An infinite trigonal-prismatic (1H) layer of GeS₂, with a cell of 6.4 bohr and model ions

The sheet has two axes of 6.4 bohr at 120°, and each cell holds Ge at (0, 0, 0) and S at (1/3, 2/3, 2.75), (1/3, 2/3, −2.75), given as two fractions of those axes and a height z in bohr. The atoms are clamped model ions, with Z = 4, r_c = 0.95 for Ge, and Z = 6, r_c = 0.8 for S. They repel as point charges, and attract an electron by −Z[erf(2r/r_c + 2) + erf(2r/r_c − 2)]/2r. Electrons, N = 16 per cell, move in all of three-dimensional space with kinetic energy p²/2 and repulsion 1/r (atomic units). Bound the ground-state energy per cell, e, in the limit of large periodic supercells.

Bounds are rounded outwards (lower ones down, upper ones up). Gaps and percentages come from the printed numbers.

From below. Replace the repulsion by erf(r/s)/r with s = 1.5, which is smaller and has a positive Fourier transform. Its energy then lies above its tangent at any reference charge (Onsager). Neutralize each ion by Gaussian clouds ∝ exp(−r²/w²), with the charges Ge 4 (w = 2.2); S 6 (w = 1.7). The electrons become independent, and a cloud of charge q adds q erf(r/√(w² + s²))/r to its ion's potential, which makes it short-ranged:

r | 0.4 | 0.9 | 2 | 3 | 4
Ge | 1.2 | −0.33 | −0.57 | −0.15 | −0.034
S | 1.8 | −1.4 | −0.64 | −0.12 | −0.019

The constants per cell are −N/(s√π) = −6.018 for the electrons' self-energy, −16.949 for the clouds', and 1.388 from the leftover repulsions Σqq′ erfc(d/√(w² + w′² + s²))/d between sites at distance d. They come from these pairs, at unrounded d:

pair | d | number per cell | energy
Ge–S | 4.606 | 6 | 1.226
S–S | 5.500 | 1 | 0.040
Ge–Ge | 6.400 | 3 | 0.066
S–S | 6.400 | 6 | 0.047
Ge–S | 7.885 | 6 | 0.008
others | – | – | 0.0008

Neumann walls can only lower the levels, so cut space at a centred slab of thickness 15. Outside it the potential exceeds −0.0040, so nothing there lies below the Fermi level, −0.130. Each screened ion's potential is negative from the walls on, so adding its mirror images lowers the potential inside and makes it periodic. Those bands are certified with 1967 cosine and plane waves, where a Schur complement for the others costs 0.0065, and on 100 k-points, where concavity in k costs 0.034. With both allowances they sum to at least −6.055, and the occupied ones, with all but the farthest waves' part of that complement, are:

band | parity | near k = 0 | sampled range | electrons | energy
1 | even in z | −0.773 | −0.773 to −0.718 | 2 | −1.475
2 | odd in z | −0.709 | −0.709 to −0.671 | 2 | −1.368
3 | even in z | −0.397 | −0.459 to −0.396 | 2 | −0.861
4 | even in z | −0.188 | −0.332 to −0.188 | 2 | −0.599
5 | odd in z | −0.192 | −0.315 to −0.190 | 2 | −0.545
6 | even in z | −0.188 | −0.294 to −0.188 | 2 | −0.508
7 | odd in z | −0.130 | −0.239 to −0.130 | 1.99 | −0.369
8 | odd in z | −0.130 | −0.161 to −0.130 | 1.99 | −0.293
9 | even in z | −0.131 | −0.131 to −0.062 | 0.02 | −0.003
The energies total −6.021. Concavity, the farthest waves and rounding take off another 0.034.

From above. Take Bloch orbitals that vanish on the walls (1858 waves, periodic parts frozen around each of 25 k-points). Confining the electric field to the slab can only raise its energy (Thomson), which bounds the electrostatics by an Ewald sum over mirror images, whose cores only repel. The freezing damps exchange at separation r by no more than a factor 1 − (r/15)², and what lies beyond is negative and dropped.

trial state | kinetic | ions and Hartree ≤ | exchange ≤ | e ≤ | time
unpolarized | 8.250 | −26.240 | −4.726 | −22.71 | 17 s

The lower bound depends on the clouds as follows, each with its own s. The sums list the three constants in the order above, and gaps are relative to the trial state's exchange energy.

clouds | s | constants + bands | e ≥ | gap to −22.71, over 4.726 | time
points (w = 0) | 2.2 | −4.103 − 22.568 + 0.100 − 4.183 | −30.76 | 170% | 5 s
Ge 4 (w = 2.2); S 6 (w = 1.7) | 1.5 | −6.018 − 16.949 + 1.388 − 6.055 | −27.64 | 104% | 4 s

At fixed clouds, s trades two losses, measured here in the best trial state: the dropped repulsion erfc(r/s)/r, mirror images included, and the energy of the density's fluctuations about its mean.

s | dropped repulsion | fluctuations | constants + bands | e ≥
0.68 | 0.427 | 8.91 | −13.275 − 19.093 + 0.772 − 1.603 | −33.20
1 | 0.943 | 5.00 | −9.027 − 18.363 + 0.940 − 2.647 | −29.10
1.5 | 2.18 | 2.53 | −6.018 − 16.949 + 1.388 − 6.055 | −27.64
1.9 | 3.52 | 1.65 | −4.751 − 15.733 + 1.956 − 9.753 | −28.29
2.2 | 4.71 | 1.25 | −4.103 − 14.834 + 2.535 − 12.849 | −29.26

The walls can also be moved in. The spreads are the electrons' uncertified rms z.

slab | potential outside ≥ | e ≥ (Neumann) | spread | e ≤ (Dirichlet) | spread
11 | −0.20 | −27.94 | some at the floor | −22.37 | 2.61
13 | −0.032 | −27.67 | 2.73 | −22.66 | 2.69
15 | −0.0040 | −27.64 | 2.71 | −22.71 | 2.72

So −27.64 ≤ e ≤ −22.71, a gap of 0.308 per electron. Per cell it is 104% of the trial exchange energy and 22% of the upper bound's size. Narrowing the slab to 11 costs 0.30 below and 0.34 above, and there the proved floor outside, which is not sharp, limits the Fermi level. At s = 1.5 the two losses make up 44.2% and 51.3% of the gap, and the band sum's allowances 0.8%, which leaves 3.7% for the rest.